Traces of powers of H for the cluster model in a field on a triangle

Each site has a spin ½ with Pauli matrices X, Y, Z, and a string is a product of these. From symmetries and four moments of the spectrum, bound the lowest eigenvalue E₀ of
  (a) H = −3X₁Z₂Z₃ − 3Z₁X₂Z₃ − 3Z₁Z₂X₃ − 3X₁ − 3X₂ − X₃
  (b) H = −X₁Z₂Z₃ − Z₁X₂Z₃ − Z₁Z₂X₃ − Y₁ − Y₂ − Y₃
  (c) H = −4X₁Z₂Z₃ − 2Z₁X₂Z₃ − 2Z₁Z₂X₃ − 3Y₁ − 3Y₂ − 2Y₃

Bounds are rounded outwards (lower ones down, upper ones up). Percentages come from the rounded numbers as printed.

(a) Let τ be the trace divided by 8, which picks out the constant term. Then τ(H) = 0 and τ(H²) = 9 + 9 + 9 + 9 + 9 + 1 = 46. The commuting pairs give
  2(−3X₁Z₂Z₃)(−3Z₁X₂Z₃) = 18Y₁Y₂
  2(−3X₁Z₂Z₃)(−3Z₁Z₂X₃) = 18Y₁Y₃
  2(−3X₁Z₂Z₃)(−3X₁) = 18Z₂Z₃
  2(−3Z₁X₂Z₃)(−3Z₁Z₂X₃) = 18Y₂Y₃
  2(−3Z₁X₂Z₃)(−3X₂) = 18Z₁Z₃
  2(−3Z₁Z₂X₃)(−X₃) = 6Z₁Z₂
  2(−3X₁)(−3X₂) = 18X₁X₂
  2(−3X₁)(−X₃) = 6X₁X₃
  2(−3X₂)(−X₃) = 6X₂X₃
so H² = 46 + 18Y₁Y₂ + 18Y₁Y₃ + 18Z₂Z₃ + 18Y₂Y₃ + 18Z₁Z₃ + 6Z₁Z₂ + 18X₁X₂ + 6X₁X₃ + 6X₂X₃. Pairing equal strings, τ(H³) = 0 and τ(H⁴) = 46² + 18² + 18² + 18² + 18² + 18² + 6² + 18² + 6² + 6² = 4168.

By Samuelson's inequality, a value taken by a fraction w of a list is within √(variance·(1/w − 1)) of its mean. With w = 1/8, E₀ ≥ −√(46·7) = −√322 ≥ −17.9444.

The string Z₁Z₂Z₃ anticommutes with every term, so −E₀ is a level of equal multiplicity, and E₀² fills at least 1/4 of the spectrum of H². For H², the variance is τ(H⁴) − τ(H²)². Here the mean is 46 and the variance is 4168 − 2116 = 2052. So E₀² ≤ 46 + √(2052·3) = 46 + 18√19, and E₀ ≥ −11.1562.

The best mixed state proportional to (H − b)² has as its energy the lower root of τ(H²)x² − τ(H³)x − τ(H²)². From 46x² − 2116 = 0, E₀ ≤ −√46 ≤ −6.7823. To do better, take the state (unnormalized, with Z = 1 on ↑):
  7|↑↑↑⟩ + 3|↑↑↓⟩ + 5|↑↓↑⟩ − 5|↑↓↓⟩ + 5|↓↑↑⟩ − 5|↓↑↓⟩ − 3|↓↓↑⟩ − 7|↓↓↓⟩ on sites 1, 2 and 3, with ⟨X₁⟩ = ⟨X₂⟩ = 10/27, ⟨X₃⟩ = −2/27, ⟨X₁Z₂Z₃⟩ = ⟨Z₁X₂Z₃⟩ = 25/27, ⟨Z₁Z₂X₃⟩ = 23/27
This gives ⟨H⟩ = −3·(25/27) − 3·(25/27) − 3·(23/27) − 3·(10/27) − 3·(10/27) + 2/27 = −277/27 ≤ −10.2592.

Hence −11.1562 ≤ E₀ ≤ −10.2592, a gap of 8.7% of the trial energy's depth below the spectrum's mean (at 0). Numerically (uncertified) E₀ ≈ −10.2673, so the lower bound has over 99% of the slack.

(b) Here τ(H²) = 1 + 1 + 1 + 1 + 1 + 1 = 6. The commuting pairs give
  2(−X₁Z₂Z₃)(−Z₁X₂Z₃) = 2Y₁Y₂
  2(−X₁Z₂Z₃)(−Z₁Z₂X₃) = 2Y₁Y₃
  2(−Z₁X₂Z₃)(−Z₁Z₂X₃) = 2Y₂Y₃
  2(−Y₁)(−Y₂) = 2Y₁Y₂
  2(−Y₁)(−Y₃) = 2Y₁Y₃
  2(−Y₂)(−Y₃) = 2Y₂Y₃
so H² = 6 + 4Y₁Y₂ + 4Y₁Y₃ + 4Y₂Y₃. Pairing equal strings, τ(H³) = 0 and τ(H⁴) = 6² + 4² + 4² + 4² = 84.

With w = 1/8, E₀ ≥ −√(6·7) = −√42 ≥ −6.4808.

The string Z₁Z₂Z₃ anticommutes with every term, so E₀² fills at least 1/4 of the spectrum of H². Here the mean is 6 and the variance is 84 − 36 = 48. So E₀² ≤ 6 + √(48·3) = 18, and E₀ ≥ −3√2 ≥ −4.2427.

From 6x² − 36 = 0, E₀ ≤ −√6 ≤ −2.4494. To do better, take the state:
  3|↑↑↑⟩ + (2 + 2i)|↑↑↓⟩ + (2 + 2i)|↑↓↑⟩ − 3|↑↓↓⟩ + (2 + 2i)|↓↑↑⟩ − 3|↓↑↓⟩ − 3|↓↓↑⟩ + (−2 − 2i)|↓↓↓⟩ on sites 1, 2 and 3, with ⟨Y₁⟩ = ⟨Y₂⟩ = ⟨Y₃⟩ = ⟨X₁Z₂Z₃⟩ = ⟨Z₁X₂Z₃⟩ = ⟨Z₁Z₂X₃⟩ = 12/17
This gives ⟨H⟩ = −12/17 − 12/17 − 12/17 − 12/17 − 12/17 − 12/17 = −72/17 ≤ −4.2352.

Hence −4.2427 ≤ E₀ ≤ −4.2352, a gap of 0.18% of the trial energy's depth below the spectrum's mean (at 0). Numerically E₀ ≈ −4.24264, so the upper bound has all of the slack, but for rounding.

(c) Here τ(H²) = 16 + 4 + 4 + 9 + 9 + 4 = 46. The commuting pairs give
  2(−4X₁Z₂Z₃)(−2Z₁X₂Z₃) = 16Y₁Y₂
  2(−4X₁Z₂Z₃)(−2Z₁Z₂X₃) = 16Y₁Y₃
  2(−2Z₁X₂Z₃)(−2Z₁Z₂X₃) = 8Y₂Y₃
  2(−3Y₁)(−3Y₂) = 18Y₁Y₂
  2(−3Y₁)(−2Y₃) = 12Y₁Y₃
  2(−3Y₂)(−2Y₃) = 12Y₂Y₃
so H² = 46 + 34Y₁Y₂ + 28Y₁Y₃ + 20Y₂Y₃. Pairing equal strings, τ(H³) = 0 and τ(H⁴) = 46² + 34² + 28² + 20² = 4456.

With w = 1/8, E₀ ≥ −√(46·7) = −√322 ≥ −17.9444.

The string Z₁Z₂Z₃ anticommutes with every term, so E₀² fills at least 1/4 of the spectrum of H². Here the mean is 46 and the variance is 4456 − 2116 = 2340. So E₀² ≤ 46 + √(2340·3) = 46 + 6√195, and E₀ ≥ −11.3924.

From 46x² − 2116 = 0, E₀ ≤ −√46 ≤ −6.7823. To do better, take the state:
  3|↑↑↑⟩ + (2 + 2i)|↑↑↓⟩ + (2 + 2i)|↑↓↑⟩ − 3|↑↓↓⟩ + (2 + 2i)|↓↑↑⟩ − 3|↓↑↓⟩ − 3|↓↓↑⟩ + (−2 − 2i)|↓↓↓⟩ on sites 1, 2 and 3, with ⟨Y₁⟩ = ⟨Y₂⟩ = ⟨Y₃⟩ = ⟨X₁Z₂Z₃⟩ = ⟨Z₁X₂Z₃⟩ = ⟨Z₁Z₂X₃⟩ = 12/17
This gives ⟨H⟩ = −4·(12/17) − 2·(12/17) − 2·(12/17) − 3·(12/17) − 3·(12/17) − 2·(12/17) = −192/17 ≤ −11.2941.

Hence −11.3924 ≤ E₀ ≤ −11.2941, a gap of 0.87% of the trial energy's depth below the spectrum's mean (at 0). Numerically E₀ ≈ −11.3137, so the lower bound has 80% of the slack.